H₈⁷⁺ as a square antiprism: a lower bound from the local energy, built term by term

An electron moves around these fixed nuclei, with positions (x, y, z) in bohr:
  1: charge 1 at (1.98, 0, 1.18)
  2: charge 1 at (0, 1.98, 1.18)
  3: charge 1 at (−1.98, 0, 1.18)
  4: charge 1 at (0, −1.98, 1.18)
  5: charge 1 at (1.4, 1.4, −1.18)
  6: charge 1 at (−1.4, 1.4, −1.18)
  7: charge 1 at (−1.4, −1.4, −1.18)
  8: charge 1 at (1.4, −1.4, −1.18)
E is the ground-state energy. In atomic units, without the constant repulsion between the nuclei, H = −∇²/2 + V, where V is the sum over the nuclei of −(charge)/(distance from the nucleus). Write Δ for ∇².
A variational calculation with many Gaussians gives E ≈ −3.0953 (computed). The task is to prove a lower bound without a basis set.

Terms that are alike share a coefficient, and are written as sums:
  Σ is over all the nuclei
  Σ_K is over the pairs (1, 2), (1, 4), (2, 3), (3, 4), (5, 6), (5, 8), (6, 7) and (7, 8), 2.8 apart
  Σ_L is over the pairs (1, 5), (1, 8), (2, 5), (2, 6), (3, 6), (3, 7), (4, 7) and (4, 8), 2.8 apart
  Σ_M is over the pairs (1, 3), (2, 4), (5, 7) and (6, 8), 4.0 apart
  Σ_T is over the triples (1, 2, 5), (1, 4, 8), (2, 3, 6), (3, 4, 7), (5, 6, 2), (5, 8, 1), (6, 7, 3) and (7, 8, 4)
Inside a sum, a, b and d are the electron's distances from the first, second and third nucleus. So |∇a| = 1 and Δa = 2/a, and c = ∇a·∇b is the cosine of the angle between the directions to the two nuclei. Also r² = x² + y² + z².

The local energy of φ = exp(−S) is
  W = Hφ/φ = V + ΔS/2 − |∇S|²/2.
For any state ψ, integration by parts gives ⟨ψ|H − W|ψ⟩ = ∫|∇ψ − ψ∇φ/φ|²/2 ≥ 0, so E ≥ inf W (Barta's inequality). Here S must be finite inside the region. It may have cusps, but no kink across a surface, which would add a delta function to W. W is concave in the coefficients of S, so optimizing them is a convex problem with one constraint for each configuration, and only a few constraints are active. Adding a multiple of f to S changes W at the rate Δf/2 − ∇S·∇f. It can raise the best bound by at most its coefficient times the sum of these rates, weighted by the active constraints' Lagrange multipliers. Limits are for ε → 0⁺. Where W diverges, the constraint is that its leading coefficient is not negative, and the rates are those of that coefficient. The rates use the printed coefficients. Multipliers and optimized values are only computed. The multipliers add up to 1, apart from those where W diverges, and negligible ones are left out. “Proved” means that W ≥ the bound was verified for all configurations by interval arithmetic on boxes, with 1/r as a coordinate far away, and with each pole bounded through its coefficient. Proved bounds are rounded down, and the gaps and their percentages come from the bounds and E as printed.

Start with S = α Σ(a), a product of orbitals on all the nuclei. W's poles at the nuclei must not be negative, so α ≥ 1. But far away all the ∇a are parallel, so |∇S|² tends to at least 64, and the best bound is only −32. S needs each cusp only near its own nucleus.

Each new term comes from a scan of simple ones, with additive constants sized from the variational calculation. Every candidate in turn is added, with all the coefficients roughly optimized, and one is picked by how close its bound comes to the computed E, with a penalty for a long formula. The other candidates shown are sampled afterwards, favouring those that gain, but leaving out any that beat it or nearly tie. Pairs of the candidates shown are tried too, though some may be skipped. A pair is kept only if it looks clearly better than those tried that include the term picked and have no tiny coefficient. The search also tries dropping a term that it added earlier, or changing any additive constant in it. These tries are reported only when they are adopted.

Round 1. About 110 candidates are tried for a term βf, including these:
  f = Σ(1/(5 + a²)), Δf = Σ(8a²/(5 + a²)³ − 6/(5 + a²)²).
  f = Σ_M(1/(a + b)), Δf = Σ_M(−2/(a(a + b)²) − 2/(b(a + b)²) + 4(1 + c)/(a + b)³).
  f = ln(Σ(exp(−a))), for which, with m for the sum, ∇m = Σ((−exp(−a))∇a), Δm = Σ((1 − 2/a) exp(−a)) and Δf = Δm/m − |∇m|²/m².
  f = Σ_M(ab/(0.5 + a + b)), Δf = Σ_M(2a/(b(0.5 + a + b)) + 2b/(a(0.5 + a + b)) + 2c/(0.5 + a + b) − 2a(2 + c)/(0.5 + a + b)² − 2b(2 + c)/(0.5 + a + b)² + 4ab(1 + c)/(0.5 + a + b)³).
With all the coefficients optimized again:
  f | best β | bound
  Σ(1/(5 + a²)) | no gain (meaning under about 1% of what is left to gain)
  Σ_M(1/(a + b)) | −25 | −6.79
  ln(Σ(exp(−a))) | −1.2 | −3.24
  Σ_M(ab/(0.5 + a + b)) | 1.4 | −3.71
Keep ln(Σ(exp(−a))), so that S = α Σ(a) + β ln(Σ(exp(−a))).
With β = −1.23 and α = 0.09, E ≥ −3.24 is proved, which leaves a gap of 0.14 to the computed E.
At the optimum, the active constraints are:
  (1) (0, 0, 0), 2.3 from nuclei 1, 2, 3, 4, 5, 6, 7 and 8: multiplier 0.67
  (2) (1.67, 1.67, −1.39), 0.44 from nucleus 5: multiplier 0.33

Round 2. About 100 candidates are tried for a term γf, including these:
  f = ln(5 + r²), Δf = 6/(5 + r²) − 4r²/(5 + r²)².
  f = ln(0.5 + r²), Δf = 6/(0.5 + r²) − 4r²/(0.5 + r²)².
  f = ln(Σ(exp(−2a))), for which, with m for the sum, ∇m = Σ((−2 exp(−2a))∇a), Δm = Σ((4 − 4/a) exp(−2a)) and Δf = Δm/m − |∇m|²/m².
  f = Σ_K(1/(a + b)), Δf = Σ_K(−2/(a(a + b)²) − 2/(b(a + b)²) + 4(1 + c)/(a + b)³).
  f = x²y²/(0.5 + r²)³, Δf = 2x²/(0.5 + r²)³ + 2y²/(0.5 + r²)³ − 66x²y²/(0.5 + r²)⁴ + 48r²x²y²/(0.5 + r²)⁵.
One more from the sample is left out, because its weighted sum of rates is unreliable.
With all the coefficients optimized again:
  f | rates at (1), (2) | weighted sum | best γ | bound
  ln(5 + r²) | 0.60, −0.62 | 0.20 | 0.32 | −3.176
  ln(0.5 + r²) | 6, −1.0 | 3.7 | 0.048 | −3.193
  ln(Σ(exp(−2a))) | 1.1, −1.0 | 0.41 | 0.13 | −3.185
  Σ_K(1/(a + b)) | −0.12, 0.49 | 0.081 | 0.36 | −3.212
  x²y²/(0.5 + r²)³ | 0, 0.0067 | 0.0022 | no gain
Keep ln(5 + r²), so that S = α Σ(a) + β ln(Σ(exp(−a))) + γ ln(5 + r²).
With γ = 0.3, β = −1.28 and α = 0.057, E ≥ −3.178 is proved, which leaves a gap of 0.083.
At the optimum, the active constraints are:
  (1) (0, 0, −1.2), 2.0 from nuclei 5, 6, 7 and 8: multiplier 0.45
  (2) (0, 1.6, −0.3), 1.5 from nucleus 2: multiplier 0.37
  (3) (1.64, 1.64, −1.35), 0.38 from nucleus 5: multiplier 0.18

Round 3. About 90 candidates are tried for a term δf, including these:
  f = x²y²/(0.5 + r²)², Δf = 2x²/(0.5 + r²)² + 2y²/(0.5 + r²)² − 44x²y²/(0.5 + r²)³ + 24r²x²y²/(0.5 + r²)⁴.
  f = Σ_K(1/(2 + ab)), Δf = Σ_K(−2a/(b(2 + ab)²) − 2b/(a(2 + ab)²) − 2c/(2 + ab)² + 2a²/(2 + ab)³ + 2b²/(2 + ab)³ + 4abc/(2 + ab)³).
  f = Σ_M(ab/(a + b)), Δf = Σ_M(2a/(b(a + b)) + 2b/(a(a + b)) + 2c/(a + b) − 2a(2 + c)/(a + b)² − 2b(2 + c)/(a + b)² + 4ab(1 + c)/(a + b)³).
  f = Σ_K((a − b)⁴), Δf = Σ_K(8(a − b)³/a − 8(a − b)³/b + 24(1 − c)(a − b)²).
  f = ln(Σ(exp(−2a))).
With all the coefficients optimized again:
  f | rates at (1), (2), (3) | weighted sum | best δ | bound
  x²y²/(0.5 + r²)² | 0, 0.26, −0.10 | 0.078 | no gain
  Σ_K(1/(2 + ab)) | 0.0035, 0.021, 0.30 | 0.063 | 0.045 | −3.174
  Σ_M(ab/(a + b)) | −0.23, 0.40, −0.95 | −0.13 | no gain
  Σ_K((a − b)⁴) | 0, 18, −230 | −35 | −0.00024 | −3.173
  ln(Σ(exp(−2a))) | 1.1, 0.82, −1.8 | 0.47 | 0.086 | −3.144
Keep ln(Σ(exp(−2a))), so that S = α Σ(a) + β ln(Σ(exp(−a))) + γ ln(5 + r²) + δ ln(Σ(exp(−2a))).
With δ = 0.08, γ = 0.42, β = −1.55 and α = 0.035, E ≥ −3.146 is proved, which leaves a gap of 0.051.
At the optimum, the active constraints are:
  (1) (0.81, 0.81, −0.25), 1.2 from nucleus 5: multiplier 0.42
  (2) (1.45, 1.45, −0.11), 1.1 from nucleus 5: multiplier 0.42
  (3) (1.7, 1.7, −1.4), 0.48 from nucleus 5: multiplier 0.16

Round 4. About 90 candidates are tried for a term ηf, including these:
  f = Σ_K(1/(a + b)).
  f = Σ_L((a − b)²), Δf = Σ_L(12 − 4a/b − 4b/a − 4c).
  f = Σ_M(ab/(a + b)).
  f = Σ_L(1/(a² + b²)), Δf = Σ_L(−12/(a² + b²)² + 8a²/(a² + b²)³ + 8b²/(a² + b²)³ + 16abc/(a² + b²)³).
  f = Σ_M(ln(a + b)), Δf = Σ_M(2/(a(a + b)) + 2/(b(a + b)) − 2(1 + c)/(a + b)²).
  f = Σ_T(1/(a + b + d)).
With all the coefficients optimized again:
  f | rates at (1), (2), (3) | weighted sum | best η | bound
  Σ_K(1/(a + b)) | −0.13, 0.12, 0.49 | 0.074 | 0.38 | −3.135
  Σ_L((a − b)²) | 10, 6.8, −13 | 5.0 | 0.00026 | −3.142
  Σ_M(ab/(a + b)) | 0.58, 0.17, −1.5 | 0.075 | 0.0072 | −3.143
  Σ_L(1/(a² + b²)) | −0.25, −0.13, 0.32 | −0.11 | −0.014 | −3.142
  Σ_M(ln(a + b)) | 0.49, −0.22, −1.2 | −0.079 | −0.023 | −3.142
  Σ_T(1/(a + b + d)) | −0.145, 0.00758, 0.301 | −0.0096 | no gain
Keep Σ_K(1/(a + b)), so that S = α Σ(a) + β ln(Σ(exp(−a))) + γ ln(5 + r²) + δ ln(Σ(exp(−2a))) + η Σ_K(1/(a + b)).
With η = 0.4, δ = 0.07, γ = 0.4, β = −1.52 and α = 0.064, E ≥ −3.137 is proved, which leaves a gap of 0.042.
At the optimum, the active constraints are:
  (1) (0.5, 0.5, −1.2), 1.3 from nucleus 5: multiplier 0.55
  (2) (0.28, 1.31, −0.85), 1.2 from nucleus 5: multiplier 0.26
  (3) (1.7, 1.7, −1.4), 0.48 from nucleus 5: multiplier 0.19

Round 5. About 90 candidates are tried for a term ζf, including these:
  f = 1/Σ(1/(1 + a)), for which, with m for the sum, ∇m = Σ((−1/(1 + a)²)∇a), Δm = Σ(2/(1 + a)³ − 2/(a(1 + a)²)) and Δf = 2|∇m|²/m³ − Δm/m².
  f = Σ_K((a − b)⁴).
  f = Σ_K(ln(a² + b²)), Δf = Σ_K(12/(a² + b²) − 4a²/(a² + b²)² − 4b²/(a² + b²)² − 8abc/(a² + b²)²).
  f = Σ_K(1/(a² + b²)), Δf = Σ_K(−12/(a² + b²)² + 8a²/(a² + b²)³ + 8b²/(a² + b²)³ + 16abc/(a² + b²)³).
  f = 1/(5 + r²), Δf = 8r²/(5 + r²)³ − 6/(5 + r²)².
With all the coefficients optimized again:
  f | rates at (1), (2), (3) | weighted sum | best ζ | bound
  1/Σ(1/(1 + a)) | 0.0069, 0.014, −0.065 | −0.0049 | no gain
  Σ_K((a − b)⁴) | 30, 29, −150 | −4.5 | no gain
  Σ_K(ln(a² + b²)) | 1.6, 1.5, −4.9 | 0.34 | 0.050 | −3.124
  Σ_K(1/(a² + b²)) | −0.12, −0.24, 0.31 | −0.070 | −0.23 | −3.127
  1/(5 + r²) | −0.012, −0.0027, 0.055 | 0.0031 | 2.9 | −3.127
Keep Σ_K(ln(a² + b²)), so that S = α Σ(a) + β ln(Σ(exp(−a))) + γ ln(5 + r²) + δ ln(Σ(exp(−2a))) + η Σ_K(1/(a + b)) + ζ Σ_K(ln(a² + b²)).
With ζ = 0.05, η = 0.5, δ = 0.07, γ = 0.32, β = −1.58 and α = 0.0407, E ≥ −3.125 is proved, which leaves a gap of 0.030.
At the optimum, the active constraints are:
  (1) (1.32, 0.41, −0.58), 1.2 from nucleus 5: multiplier 0.58
  (2) (1.8, 1.8, −0.2), 1.1 from nucleus 5: multiplier 0.15
  (3) (1.9, 1.9, −1.4), 0.74 from nucleus 5: multiplier 0.14
  (4) (0.7, 0.7, −0.5), 1.2 from nucleus 5: multiplier 0.13
  (5) (1.4 + ε, 1.4, −1.18), on nucleus 5: εW → α − 0.777β − 1.97δ − 0.255η − 1 (to three digits), multiplier 0.11

Round 6. About 80 candidates are tried for a term κf, including these:
  f = Σ_M(1/(2 + ab)), Δf = Σ_M(−2a/(b(2 + ab)²) − 2b/(a(2 + ab)²) − 2c/(2 + ab)² + 2a²/(2 + ab)³ + 2b²/(2 + ab)³ + 4abc/(2 + ab)³).
  f = Σ_M(ln(2 + ab)), Δf = Σ_M(2a/(b(2 + ab)) + 2b/(a(2 + ab)) + 2c/(2 + ab) − a²/(2 + ab)² − b²/(2 + ab)² − 2abc/(2 + ab)²).
  f = Σ(1/(0.5 + a²)), Δf = Σ(8a²/(0.5 + a²)³ − 6/(0.5 + a²)²).
  f = Σ_T(abd/(a + b + d)³).
  f = Σ_L((a − b)²).
  f = ln(Σ(1/(1 + a²))), for which, with m for the sum, ∇m = Σ((−2a/(1 + a²)²)∇a), Δm = Σ(8a²/(1 + a²)³ − 6/(1 + a²)²) and Δf = Δm/m − |∇m|²/m².
With all the coefficients optimized again:
  f | rates at (1), (2), (3), (4), (5) | weighted sum | best κ | bound
  Σ_M(1/(2 + ab)) | −0.024, 0.18, 0.36, −0.062, −0.99 | −0.053 | −0.12 | −3.1214
  Σ_M(ln(2 + ab)) | 0.50, −1.2, −2.5, 0.69, 2.0 | 0.070 | 0.099 | −3.1194
  Σ(1/(0.5 + a²)) | 0.096, 0.91, 1.9, 0.039, 0 | 0.46 | 0.0098 | −3.1210
  Σ_T(abd/(a + b + d)³) | −0.018, −0.024, −0.043, −0.022, 0.13 | −0.0086 | −0.10 | −3.1233
  Σ_L((a − b)²) | 6.0, 4.9, −3.7, 8.2, −11 | 3.6 | 0.00053 | −3.1224
  ln(Σ(1/(1 + a²))) | −0.050, 0.36, 0.41, −0.067, 0 | 0.074 | 0.14 | −3.1178
Keep ln(Σ(1/(1 + a²))), so that S = α Σ(a) + β ln(Σ(exp(−a))) + γ ln(5 + r²) + δ ln(Σ(exp(−2a))) + η Σ_K(1/(a + b)) + ζ Σ_K(ln(a² + b²)) + κ ln(Σ(1/(1 + a²))).
With κ = 0.15, ζ = 0.12, η = 0.9, δ = 0.05, γ = 0.15, β = −1.672 and α = 0.0329, E ≥ −3.119 is proved, which leaves a gap of 0.024.

In all, S = 0.0329 Σ(a) − 1.672 ln(Σ(exp(−a))) + 0.15 ln(5 + r²) + 0.05 ln(Σ(exp(−2a))) + 0.9 Σ_K(1/(a + b)) + 0.12 Σ_K(ln(a² + b²)) + 0.15 ln(Σ(1/(1 + a²)))
gives E ≥ −3.119. The gap is 0.77% of the binding energy, −E.